Umbrella motion of arsole

Let x measure the pyramidal distortion at As in arsole (SMILES C1=C[AsH]C=C1), as mass-weighted distance from planarity along a relaxed path, in units of 2.3 √u Å. In cm⁻¹, on the whole line,

H = −3.19 d²/dx² + V, V = −16154x² + 7882x⁴.

V was fitted to MP2/def2-TZVP energies for |x| ≤ 1.2 (rms error 300 cm⁻¹); the rounded numbers define H. Bound the lowest even and odd levels, E₀ and E₁, and their difference δ. All claims are about this model, not about experiment.

Bounds, including derived ones and any figure marked "at most", are rounded outwards (lower ones down, upper ones up). Ratios and the percentage come from the printed numbers.

V has minima of −8276.8 at x = ±1.012, with harmonic quantum 642.1. A tangent to V as a function of x² is an oscillator that lies under it:

V ≈ −8277.6 + 0.78956x² + 7882(x² − 1.02479)².

Dropping the last term gives E₀ ≥ −8277, from −8277.6 + √(3.19·0.78956). That falls short of the best upper bound below by 100% of the zero-point energy, 319.4. The tangent at x² = 1.0252 gives E₁ ≥ −8270, from −8284.3 + 3√(3.19·7.2528).

Bazley and Fox keep part of what was dropped: R² ≥ RPR for any projector P. For that take

V = −15448.72 + 5915.6x² + 7882(x² − 1.4)².

Its oscillator has states |n⟩ at −15448.72 + 137.371(2n + 1), and R = x² − 1.4 has ⟨n|R|n⟩ = 0.01161(2n + 1) − 1.4 and ⟨n + 2|R|n⟩ = 0.01161√((n + 1)(n + 2)). The rest of V is 7882R². With P on the first N states of a given parity, only finitely many levels move. For N = 1, R|0⟩ = −1.388|0⟩ + 0.01642|2⟩, so the even block is

[−117.8, −179.7; −179.7, −14759.7],

with lowest eigenvalue at least −14762; the first unmoved even level is −14210. The smaller of the two bounds E₀, and is still below the tangent bound. Upper ends in the table are Ritz values in the same N + 1 states.

The width, and δ, are taken from the bounds on E₀ and E₁ before rounding.

N | E₀ | width of E₀ | δ | time
1 | [−14762, −749] | 14000 | ≤ 14000 | 10 ms
13 | [−8312, −7876] | 440 | ≤ 400 | 30 ms
26 | [−7957.364661, −7957.364657] | 2.5×10⁻⁶ | ≤ 2.5×10⁻⁶ | 40 ms
39 | [−7957.364659, −7957.364658] | 1.3×10⁻¹⁴ | ≤ 1.4×10⁻¹⁴ | 60 ms
52 | [−7957.364659, −7957.364658] | 5.5×10⁻²² | ≤ 5.3×10⁻²² | 100 ms
65 | [−7957.364659, −7957.364658] | 9.3×10⁻³⁰ | [2.0080×10⁻²⁶, 2.0104×10⁻²⁶] | 100 ms
78 | [−7957.364659, −7957.364658] | 2.0×10⁻³⁴ | [2.00922×10⁻²⁶, 2.00923×10⁻²⁶] | 200 ms

The two brackets separate at N = 65. At N = 13 the lower bound on E₀ is off by at most 360 and the upper one by at most 82. The last row also gives E₂ in [−7324.8744, −7324.8743] and E₃ in [−7324.8744, −7324.8743]. Since E₀ < V(0) = 0, the ground state of arsole dips at planarity; the higher eigenvalues of the last row's matrices show that exactly 31 levels lie below the barrier. The splitting is 6.0234×10⁻¹⁶ to 6.0236×10⁻¹⁶ Hz. The semiclassical estimate 642.1·exp(−64.539)/√(eπ) = 2.06×10⁻²⁶, with the barrier integral at the harmonic level, is 1.03 times δ.

With the same V and other masses, and R chosen afresh for each:

change | kinetic coefficient | N | E₀ | δ | lower end/2.00922×10⁻²⁶
D for H on As | 1.99 | 90 | [−8024.25, −8024.24] | [2.0312×10⁻³⁴, 2.0313×10⁻³⁴] | 1.01×10⁻⁸
T for H on As | 1.47 | 102 | [−8059.62, −8059.61] | [1.2431×10⁻⁴⁰, 1.2432×10⁻⁴⁰] | 6.19×10⁻¹⁵

Gaps and ratios use the printed bounds unless stated. Intermediate decimals and uncertified values are each rounded from full precision. The final bounds are the row N = 78, and the worked block is the row N = 1.